Temple–Kato bounds from the top down for a linear rotor in an axial field

(a) A linear rotor has H = L² + V with V = cos²θ, in units of its rotational constant. E₀ < E₁ < … are its levels among functions of θ alone. Starting from a crude lower bound on E₂, enclose E₁ and then E₀.
(b) As in (a), with V = 2 cos²θ.
(c) As in (a), with V = 4 cos²θ.

Bounds are rounded outwards (lower ones down, upper ones up), and energy variances are rounded up. Gaps and percentages come from the rounded numbers as printed.

(a) Here ∇²ψ = ψ″ + ψ′ cot θ, with weight sin θ. With c = cos θ ∈ [−1, 1], V = c².

Without V, level n is n(n + 1). Since
  V = c² ≥ 0
min–max gives E₂ ≥ 6.

Write η for a state's mean energy and σ² for its variance. For χ = c − c³/10, (H − 3)χ = −c⁵/10 + c³/10 − 2c/5. Averaging over the normalized measure, ⟨cⁿ⁺²⟩/⟨cⁿ⟩ = (n + 1)/(n + 3) and odd moments vanish, so ⟨c²⟩ = 1/3, ⟨c⁴⟩ = 1/5, ⟨c⁶⟩ = 1/7, ⟨c⁸⟩ = 1/9 and ⟨c¹⁰⟩ = 1/11. Then
  ‖χ‖² = ⟨c⁶/100 − c⁴/5 + c²⟩ = 1/700 − 1/25 + 1/3 = 619/2100
  (χ, (H − 3)χ) = ⟨c⁸/100 − 11c⁶/100 + 7c⁴/50 − 2c²/5⟩ = 1/900 − 11/700 + 7/250 − 2/15 = −1889/15750
  ‖(H − 3)χ‖² = ⟨c¹⁰/100 − c⁸/50 + 9c⁶/100 − 2c⁴/25 + 4c²/25⟩ = 1/1100 − 1/450 + 9/700 − 2/125 + 4/75 = 4234/86625
so η₁ = 3 + (−1889/15750)/(619/2100) = 24077/9285 and σ₁² = (4234/86625)/(619/2100) − (3778/9285)² < 0.000258. As (H − E₁)(H − 6) ≥ 0, E₁ ≥ 24077/9285 − 0.000258/(6 − 24077/9285) > 2.593031.

Now E₁ ≥ 31/12 serves in Temple's inequality for the lowest level. For ψ = 1 − 3c²/20, Hψ = −3c⁴/20 + c²/10 + 3/10. With the same moments,
  ‖ψ‖² = ⟨9c⁴/400 − 3c²/10 + 1⟩ = 9/2000 − 1/10 + 1 = 1809/2000
  (ψ, Hψ) = ⟨9c⁶/400 − 33c⁴/200 + 11c²/200 + 3/10⟩ = 9/2800 − 33/1000 + 11/600 + 3/10 = 12119/42000
  ‖Hψ‖² = ⟨9c⁸/400 − 3c⁶/100 − 2c⁴/25 + 3c²/50 + 9/100⟩ = 1/400 − 3/700 − 2/125 + 1/50 + 9/100 = 1291/14000
so η = (12119/42000)/(1809/2000) = 12119/37989 and σ² = (1291/14000)/(1809/2000) − (12119/37989)² < 0.000182. Thus E₀ ≥ 12119/37989 − 0.000182/(31/12 − 12119/37989) > 0.318933.

Since E₀ ≤ 12119/37989, also (H − 12119/37989)(H − E₁) ≥ 0, and χ gives Kato's E₁ ≤ 24077/9285 + 0.000258/(24077/9285 − 12119/37989) < 2.593221.

So 0.318933 ≤ E₀ ≤ 0.319014, a gap of 0.025% of the zero-point energy. Numerically (uncertified) E₀ ≈ 0.3190001. On the same scale the lower bound misses it by 0.021%, and the upper by 0.0044%. The interval 2.593031 ≤ E₁ ≤ 2.593221, around the numerical 2.5930846, is 0.0084% of the numerical spacing.

(b) With c = cos θ ∈ [−1, 1], V = 2c².

Without V, level n is n(n + 1). Since
  V = 2c² ≥ 0
min–max gives E₂ ≥ 6.

For χ = c − 3c³/16, (H − 3)χ = −3c⁵/8 + 5c³/16 + c/8. Averaging over the normalized measure, ⟨cⁿ⁺²⟩/⟨cⁿ⟩ = (n + 1)/(n + 3) and odd moments vanish, so ⟨c²⟩ = 1/3, ⟨c⁴⟩ = 1/5, ⟨c⁶⟩ = 1/7, ⟨c⁸⟩ = 1/9 and ⟨c¹⁰⟩ = 1/11. Then
  ‖χ‖² = ⟨9c⁶/256 − 3c⁴/8 + c²⟩ = 9/1792 − 3/40 + 1/3 = 7079/26880
  (χ, (H − 3)χ) = ⟨9c⁸/128 − 111c⁶/256 + 37c⁴/128 + c²/8⟩ = 1/128 − 111/1792 + 37/640 + 1/24 = 1219/26880
  ‖(H − 3)χ‖² = ⟨9c¹⁰/64 − 15c⁸/64 + c⁶/256 + 5c⁴/64 + c²/64⟩ = 9/704 − 5/192 + 1/1792 + 1/64 + 1/192 = 481/59136
so η₁ = 3 + (1219/26880)/(7079/26880) = 22456/7079 and σ₁² = (481/59136)/(7079/26880) − (1219/7079)² < 0.00124. As (H − E₁)(H − 6) ≥ 0, E₁ ≥ 22456/7079 − 0.00124/(6 − 22456/7079) > 3.17176.

Now E₁ ≥ 19/6 serves in Temple's inequality for the lowest level. For ψ = 1 − 7c²/25, (H − 1)ψ = −14c⁴/25 + 3c²/5 − 11/25. With the same moments,
  ‖ψ‖² = ⟨49c⁴/625 − 14c²/25 + 1⟩ = 49/3125 − 14/75 + 1 = 7772/9375
  (ψ, (H − 1)ψ) = ⟨98c⁶/625 − 91c⁴/125 + 452c²/625 − 11/25⟩ = 14/625 − 91/625 + 452/1875 − 11/25 = −604/1875
  ‖(H − 1)ψ‖² = ⟨196c⁸/625 − 84c⁶/125 + 533c⁴/625 − 66c²/125 + 121/625⟩ = 196/5625 − 12/125 + 533/3125 − 22/125 + 121/625 = 3572/28125
so η = 1 + (−604/1875)/(7772/9375) = 1188/1943 and σ² = (3572/28125)/(7772/9375) − (755/1943)² < 0.00221. Thus E₀ ≥ 1188/1943 − 0.00221/(19/6 − 1188/1943) > 0.61056.

Since E₀ ≤ 1188/1943, also (H − 1188/1943)(H − E₁) ≥ 0, and χ gives Kato's E₁ ≤ 22456/7079 + 0.00124/(22456/7079 − 1188/1943) < 3.17269.

So 0.61056 ≤ E₀ ≤ 0.61143, a gap of 0.14% of the zero-point energy. Numerically (uncertified) E₀ ≈ 0.611314. On the same scale the lower bound misses it by 0.12%, and the upper by 0.019%. The interval 3.17176 ≤ E₁ ≤ 3.17269, around the numerical 3.172128, is 0.036% of the numerical spacing.

(c) With c = cos θ ∈ [−1, 1], V = 4c².

Without V, level n is n(n + 1). Since
  V = 4c² ≥ 0
min–max gives E₂ ≥ 6.

For χ = c − c³/3, (H − 4)χ = 4c³/3 − 4c⁵/3. Averaging over the normalized measure, ⟨cⁿ⁺²⟩/⟨cⁿ⟩ = (n + 1)/(n + 3) and odd moments vanish, so ⟨c²⟩ = 1/3, ⟨c⁴⟩ = 1/5, ⟨c⁶⟩ = 1/7, ⟨c⁸⟩ = 1/9 and ⟨c¹⁰⟩ = 1/11. Then
  ‖χ‖² = ⟨c⁶/9 − 2c⁴/3 + c²⟩ = 1/63 − 2/15 + 1/3 = 68/315
  (χ, (H − 4)χ) = ⟨4c⁸/9 − 16c⁶/9 + 4c⁴/3⟩ = 4/81 − 16/63 + 4/15 = 176/2835
  ‖(H − 4)χ‖² = ⟨16c¹⁰/9 − 32c⁸/9 + 16c⁶/9⟩ = 16/99 − 32/81 + 16/63 = 128/6237
so η₁ = 4 + (176/2835)/(68/315) = 656/153 and σ₁² = (128/6237)/(68/315) − (44/153)² < 0.0124. As (H − E₁)(H − 6) ≥ 0, E₁ ≥ 656/153 − 0.0124/(6 − 656/153) > 4.2803.

Now E₁ ≥ 17/4 serves in Temple's inequality for the lowest level. For ψ = 1 − c²/2, (H − 1)ψ = 3c²/2 − 2c⁴. With the same moments,
  ‖ψ‖² = ⟨c⁴/4 − c² + 1⟩ = 1/20 − 1/3 + 1 = 43/60
  (ψ, (H − 1)ψ) = ⟨c⁶ − 11c⁴/4 + 3c²/2⟩ = 1/7 − 11/20 + 1/2 = 13/140
  ‖(H − 1)ψ‖² = ⟨4c⁸ − 6c⁶ + 9c⁴/4⟩ = 4/9 − 6/7 + 9/20 = 47/1260
so η = 1 + (13/140)/(43/60) = 340/301 and σ² = (47/1260)/(43/60) − (39/301)² < 0.0353. Thus E₀ ≥ 340/301 − 0.0353/(17/4 − 340/301) > 1.1182.

Since E₀ ≤ 340/301, also (H − 340/301)(H − E₁) ≥ 0, and χ gives Kato's E₁ ≤ 656/153 + 0.0124/(656/153 − 340/301) < 4.2916.

So 1.1182 ≤ E₀ ≤ 1.1296, a gap of 1.0% of the zero-point energy. Numerically (uncertified) E₀ ≈ 1.12773. On the same scale the lower bound misses it by 0.85%, and the upper by 0.17%. The interval 4.2803 ≤ E₁ ≤ 4.2916, around the numerical 4.28713, is 0.36% of the numerical spacing.